Exact dimer ground states of a spin-½ chain with two dimers per cell

Each cell n ∈ ℤ has spins aₙ, bₙ, cₙ and dₙ of length ½ (ħ = 1), in that order. With Tₙ = aₙ + bₙ and Uₙ = cₙ + dₙ,

H = D + λV, D = Σₙ [0.5 Tₙ² + 0.5 Uₙ²], V = Σₙ [cₙ·Tₙ₊₁ + cₙ·Tₙ + aₙ₊₁·Uₙ + 2 bₙ₊₁·Uₙ].

Singlets on these dimers have energy 0. Bracket the range −λ₋ ≤ λ ≤ λ₊ in which no state is lower.

Bounds are rounded outwards (lower ones down, upper ones up). Percentages come from the printed bounds.

If C is a spin, or a sum of spins, outside a dimer of total spin T, and has length at most ℓ, then −r T²/2 ≤ C·T ≤ ℓ T²/2, with r = 1 for ℓ = ½ and ℓ + 1 otherwise, the triplet being the worst case. H ≥ 0 as long as each dimer's term in D pays for its terms in λV.

For λ > 0, the terms of V, grouped by dimer, obey (cₙ₋₁ + cₙ)·Tₙ ≥ −2 Tₙ²/2 and (aₙ₊₁ + bₙ₊₁)·Uₙ + bₙ₊₁·Uₙ ≥ −(2 + 1) Uₙ²/2, so λ₊ ≥ 1/3. H is also the sum of the translates of

0.04 T₁² + 0.46 T₂² + 0.5 U₁² + λ[c₁·T₂ + 0.6 c₁·T₁ + 0.4 c₂·T₂ + a₂·U₁ + 2 b₂·U₁],

which on a₁…c₂ first turns negative at |λ| = 0.4697 for total spin ½, 0.4877 for 3/2 and 0.7567 for 5/2 (and no sooner for any other), so λ₊ ≥ 0.469.

Any state with ⟨λV⟩ < 0 wins once |λ| > ⟨D⟩/|⟨V⟩|. Trial states that gained little or nothing are left out. As a product state that repeats every cell, couple c₁ with a₂ to a singlet, so that ⟨c₁·a₂⟩ = −3/4; likewise d₁ with b₂. Per cell this has ⟨D⟩ = 3/2 and ⟨V⟩ = −3, so λ₊ ≤ 1/2. The best state of a finite run, with singlets elsewhere, gives λ₊ ≤ 0.4825 on c₁…d₂ (total spin 0), 0.4814 on c₁…b₃ (0), 0.4805 on c₁…d₃ (0) and 0.4803 on c₁…b₄ (0). The shares printed above for a₁…c₂ are rounded, so its optimized bound below is higher. Sharing each term among its copies in a cluster, equally or optimally, gives these lower bounds on λ₊:

best cluster tried of each length | equal shares | optimized | short of 0.4803 by | time
c₁…c₂ | 0.454 | 0.454 | 5.5% | 0.02 s
a₁…b₂ | 0.3749 | 0.461 | 4.0% | 0.02 s
a₁…c₂ | 0.364 | 0.4705 | 2.0% | 0.03 s
c₁…b₃ | 0.435 | 0.4708 | 2.0% | 0.04 s
c₁…c₃ | 0.454 | 0.4763 | 0.83% | 0.08 s
a₁…b₃ | 0.402 | 0.4765 | 0.79% | 0.2 s
a₁…c₃ | 0.397 | 0.4779 | 0.50% | 0.8 s
d₁…c₄ | 0.397 | 0.4779 | 0.50% | 3 s

So 0.4779 ≤ λ₊ ≤ 0.4803. The lower bound comes from the row a₁…c₃, and the upper from the finite run c₁…b₄, by separate certificates that are not printed.

For λ < 0, the terms of −V, grouped by dimer, obey −(cₙ₋₁ + cₙ)·Tₙ ≥ −Tₙ²/2 and −(aₙ₊₁ + bₙ₊₁)·Uₙ − bₙ₊₁·Uₙ ≥ −(1 + 1/2) Uₙ²/2, so λ₋ ≥ 2/3. H is also the sum of the translates of

0.5 T₂² + 0.5 U₁² + λ[c₁·T₂ + c₂·T₂ + a₂·U₁ + 2 b₂·U₁],

which on c₁…c₂ first turns negative at |λ| = 4.7829 for total spin ½, 1.2687 for 3/2 and 0.8000 for 5/2, so λ₋ ≥ 0.8.

As a product state that repeats every cell, point a₁, b₁, c₁, d₁ up. Per cell this has ⟨D⟩ = 2 and ⟨V⟩ = 5/2, so λ₋ ≤ 4/5. So λ₋ = 4/5 exactly.